A sum of squares for a Heisenberg magnet on a graph of five sites and five bonds

Site i has spin sᵢ and spin vector Sᵢ (ħ = 1). Enclose the lowest eigenvalue E₀ of
  (a) H = 5S₁·S₂ + 2S₁·S₃ + 3S₂·S₃ + 2S₃·S₄ + 5S₄·S₅, with all spins 1/2
  (b) H = S₁·S₂ + S₁·S₃ + S₂·S₃ + S₃·S₄ + 2S₄·S₅, with all spins 1/2
  (c) H = 2S₁·S₂ + 3S₁·S₃ + 3S₂·S₃ + 3S₃·S₄ + 3S₄·S₅, with all spins 1/2

Bounds are rounded outwards (lower ones down, upper ones up). Percentages come from the rounded numbers as printed.

(a) The aim is to write the energy as a constant plus squares A†A, whose means cannot be negative. Write [i j] for 4Sᵢ·Sⱼ. For spins ½, [i j]² = 3 − 2[i j] and [i j][j k] + [j k][i j] = 2[i k]. Let K = 4H = 5[1 2] + 2[1 3] + 3[2 3] + 2[3 4] + 5[4 5], and take
  A₁ = 8 + 7[3 4] + 10[3 5] + 3[4 5]
    A₁² = 538 + 74[3 4] + 2[3 5] + 170[4 5]
  A₂ = 6 + 2[1 2] + 5[1 3] + 4[2 3]
    A₂² = 171 + 56[1 2] + 26[1 3] + 36[2 3]
Let W = A₁² + 3A₂², and compare it with the energy term by term:
operator | coefficient in W | in 36K
[1 2] | 3·56 = 168 | 180
[1 3] | 3·26 = 78 | 72
[2 3] | 3·36 = 108 | 108
[3 4] | 74 | 72
[4 5] | 170 | 180
[3 5] | 2 | 0
1 | 538 + 3·171 = 1051 | 0
So 36K = W − 1051 + 12[1 2] − 6[1 3] − 2[3 4] + 10[4 5] − 2[3 5]. As ⟨W⟩ ≥ 0 and each bracket is −3 or 1, 4E₀ ≥ (−1051 − 36 − 6 − 2 − 30 − 2)/36 = −1127/36 ≥ −31.3056.

For an upper bound, take −a + 4b, where a = (1,2)(3,4), b = (1,2)(4,5) are products of singlets (↑↓ − ↓↑)/√2, with the free spin up. Between two of them, Sᵢ·Sⱼ is −3/4 or 3/4 times the overlap if their bonds link i to j in an odd or even number of steps, and otherwise 0. So
  ⟨a|H|a⟩ = (3/4)(−5 − 2) = −21/4
  ⟨a|b⟩ = −1/2, ⟨a|H|b⟩ = (−3/8)(−5 − 2 − 5) = 9/2
  ⟨b|H|b⟩ = (3/4)(−5 − 5) = −15/2
and ⟨H⟩ = [−21/4 − 8·(9/2) + 16·(−15/2)]/[1 − 8·(−1/2) + 16] = −215/28 ≤ −7.6785.

Hence −7.8264 ≤ E₀ ≤ −7.6785, a gap of 1.9% of the trial energy's depth below the spectrum's mean (at 0). Numerically (uncertified) E₀ ≈ −7.7466, so the lower bound has 54% of the slack.

(b) H is unchanged by the site permutation (1 2). Average the ground state over the group that this generates, and write ≃ between operators that then have equal means. Let K = 4H ≃ [1 2] + 2[1 3] + [3 4] + 2[4 5], and take
  A₁ = 3 + [1 2] + [1 3] + [2 3]
    A₁² = 18 + 6[1 2] + 6[1 3] + 6[2 3] ≃ 18 + 6[1 2] + 12[1 3]
  A₂ = 7 + [3 4] + 2[4 5]
    A₂² = 64 + 12[3 4] + 20[4 5] + 4[3 5]
Let W = 2A₁² + A₂²:
operator | in W | in 12K
[1 2] | 2·6 = 12 | 12
[1 3] | 2·12 = 24 | 24
[3 4] | 12 | 12
[4 5] | 20 | 24
[3 5] | 4 | 0
1 | 2·18 + 64 = 100 | 0
So 12K ≃ W − 100 + 4[4 5] − 4[3 5]. Thus 4E₀ ≥ (−100 − 12 − 4)/12 = −29/3 ≥ −9.6667.

For an upper bound, take 3a − b, where a = (1,2)(4,5), b = (1,2)(3,4). So
  ⟨a|H|a⟩ = (3/4)(−1 − 2) = −9/4
  ⟨a|b⟩ = −1/2, ⟨a|H|b⟩ = (−3/8)(−1 − 1 − 2) = 3/2
  ⟨b|H|b⟩ = (3/4)(−1 − 1) = −3/2
and ⟨H⟩ = [9·(−9/4) − 6·(3/2) − 3/2]/[9 − 6·(−1/2) + 1] = −123/52 ≤ −2.3653.

Hence −2.4167 ≤ E₀ ≤ −2.3653, a gap of 2.2% of the trial energy's depth below the spectrum's mean (at 0). Numerically E₀ ≈ −2.3660, so the lower bound has 99% of the slack.

(c) Average as before. Let K = 4H ≃ 2[1 2] + 6[1 3] + 3[3 4] + 3[4 5], and take
  A₁ = 2[1 3] − [1 5] + 2[2 3] − [2 5] − 3[3 5] − 2[4 5]
    A₁² = 69 − 2[1 3] − 26[3 5] + 10[1 2] − 4[1 3][2 5] − 14[1 5] − 8[1 3][4 5] − 4[1 5][2 3] + 4[1 4] − 2[2 3] − 14[2 5] − 8[2 3][4 5] + 4[2 4] + 12[3 4] − 8[4 5] ≃ 69 − 4[1 3] − 26[3 5] + 10[1 2] − 8[1 3][2 5] − 28[1 5] − 16[1 3][4 5] + 8[1 4] + 12[3 4] − 8[4 5]
  A₂ = 6 + 2[1 2] + 2[1 3] + [1 5] + 2[2 3]
    A₂² = 75 + 24[1 2] + 24[1 3] + 10[1 5] + 24[2 3] + 4[2 5] + 4[3 5] + 4[1 5][2 3] ≃ 75 + 24[1 2] + 48[1 3] + 14[1 5] + 4[3 5] + 4[1 3][2 5]
  A₃ = 12 + [1 3] + [2 3] + 2[3 4] + 2[4 5]
    A₃² = 174 + 22[1 3] + 22[2 3] + 40[3 4] + 40[4 5] + 2[1 2] + 4[1 4] + 4[1 3][4 5] + 4[2 4] + 4[2 3][4 5] + 8[3 5] ≃ 174 + 44[1 3] + 40[3 4] + 40[4 5] + 2[1 2] + 8[1 4] + 8[1 3][4 5] + 8[3 5]
Let W = A₁² + 2A₂² + 2A₃²:
operator | in W | in 30K
[1 2] | 10 + 2·24 + 2·2 = 62 | 60
[1 3] | −4 + 2·48 + 2·44 = 180 | 180
[3 4] | 12 + 2·40 = 92 | 90
[4 5] | −8 + 2·40 = 72 | 90
[3 5] | −26 + 2·4 + 2·8 = −2 | 0
[1 3][2 5] | −8 + 2·4 = 0 | 0
[1 5] | −28 + 2·14 = 0 | 0
[1 3][4 5] | −16 + 2·8 = 0 | 0
[1 4] | 8 + 2·8 = 24 | 0
1 | 69 + 2·75 + 2·174 = 567 | 0
So 30K ≃ W − 567 − 2[1 2] − 2[3 4] + 18[4 5] + 2[3 5] − 24[1 4]. Thus 4E₀ ≥ (−567 − 2 − 2 − 54 − 6 − 24)/30 = −131/6 ≥ −21.8334.

For an upper bound, take 2a − b + 2c, where a = (1,3)(4,5), b = (1,5)(3,4), c = (2,3)(4,5). So
  ⟨a|H|a⟩ = (3/4)(−3 − 3) = −9/2
  ⟨a|b⟩ = −1/2, ⟨a|H|b⟩ = (−3/8)(−3 − 3 − 3) = 27/8
  ⟨a|c⟩ = 1/2, ⟨a|H|c⟩ = (3/8)(2 − 3 − 3 − 3) = −21/8
  ⟨b|H|b⟩ = (3/4)(−3) = −9/4
  ⟨b|c⟩ = −1/4, ⟨b|H|c⟩ = (−3/16)(2 − 3 − 3 − 3 − 3) = 15/8
  ⟨c|H|c⟩ = (3/4)(−3 − 3) = −9/2
and ⟨H⟩ = [4·(−9/2) − 4·(27/8) + 8·(−21/8) − 9/4 − 4·(15/8) + 4·(−9/2)]/[4 − 4·(−1/2) + 8·(1/2) + 1 − 4·(−1/4) + 4] = −321/64 ≤ −5.0156.

Hence −5.4584 ≤ E₀ ≤ −5.0156, a gap of 8.8% of the trial energy's depth below the spectrum's mean (at 0). Numerically E₀ ≈ −5.0639, so the lower bound has 89% of the slack.